Frustrating spins 1 on a centred tetrahedron

All 5 sites have spin s = 1. H = Σ J Sᵢ·Sⱼ over 10 bonds:
J = 4 on 2–5
J = 1 on 1–2, 2–3, 2–4
J = x on 1–3, 1–4, 1–5, 3–4, 3–5, 4–5
As x rises from 0, bound the first point x* at which the ground state's total spin changes.

Bounds are rounded outwards (lower ones down, upper ones up), and the intercepts and slopes of the states' lines are rounded up. Percentages come from the printed bounds.

Write H = A + xB. For x ≤ 0, Lieb–Mattis applies to the sublattices {1,3,4,5} and {2}, of spins 4×1 = 4 and 1, so S = 3. Let E be the lowest energy with S = 3, and F that of the other 5 sectors. Certified diagonalization (<0.1 s) gives, at x = 0:
S | multiplets | energy ≥ | slope ⟨B⟩ ≤
0 | 6 | −8.001 | −2.999
1 | 15 | −8.350 | −1.395
2 | 15 | −8.935 | 1.492
3 | 10 | −9.652 | 5.468
4 | 4 | −3.001 | 5.376
5 | 1 | 6.999 | 6.001

Split B into solvable pieces, with S(…) summing spins:
  0.5 S(1,3,4,5)² ≥ 0
Subtract the squares' s(s+1) terms, 2×2 = 4. So B ≥ −4. By Weyl, F ≥ −8.935 − 4x while E's state at x = 0 gives E ≤ −9.651 + 5.468x, so x* ≥ 0.716/9.468 ≥ 0.0756.

E and F are concave, so they lie above their chords and below their states' lines ⟨A⟩ + x⟨B⟩. The spin holds while one of E's lines is under F's chords, and has changed once one of F's lines is under E's chords. A coarse scan first finds the spin changed at x = 0.5, so start there.
x = 0.5: E ≥ −7.041 with line −9.473 + 4.866x, and F ≥ −9.501 (S = 0) with line −7.999 − 2.999x.
  −9.651 + 5.468x minus F's chord is −0.716 at 0 and 2.584 at 0.5, so x* ≥ 0.5×0.716/3.3 ≥ 0.108.
  S = 2's line from x = 0, −8.934 + 1.492x, minus E's chord is 0.718 at 0 and −1.147 at 0.5, so x* ≤ 0.5×0.718/1.865 ≤ 0.193.
x = 0.15: E ≥ −8.84 with line −9.642 + 5.351x, and F ≥ −8.718 (S = 2) with line −8.926 + 1.394x.
  [0, 0.15] is safe: at worst, at 0.15, −8.839 < −8.718.
  −9.642 + 5.351x minus F's chord is −0.12135 at 0.15 and 2.5345 at 0.5, so x* ≥ 0.15 + 0.35×0.12135/2.65585 ≥ 0.165.
  −8.926 + 1.394x minus E's chord is 0.1231 at 0.15 and −1.188 at 0.5, so x* ≤ 0.15 + 0.35×0.1231/1.3111 ≤ 0.183.
x = 0.19: E ≥ −8.6267 with line −9.6361 + 5.313x, and F ≥ −8.6625 (S = 2) with line −8.9213 + 1.3631x.
  −9.6361 + 5.313x minus F's chord is −0.12115 at 0.15 and 0.03587 at 0.19, so x* ≥ 0.15 + 0.04×0.12115/0.15702 ≥ 0.1808.
  −8.9213 + 1.3631x minus E's chord is 0.123165 at 0.15 and −0.035611 at 0.19, so x* ≤ 0.15 + 0.04×0.123165/0.158776 ≤ 0.1811.

So 0.1808 ≤ x* ≤ 0.1811. The width is 0.17% of the lower end, and Weyl's bound reached 42% of that end. To first order in x, S = 2 would cross at (−8.935 + 9.652)/(5.468 − 1.492) ≈ 0.180. Classical spins start to cant near 0.250. Further diagonalization finds a ground state with S = 2 at x = 0.182; S = 0 at x = 0.5, 1, 1.5, 2, 3 and 5; S = 1 at x = 10.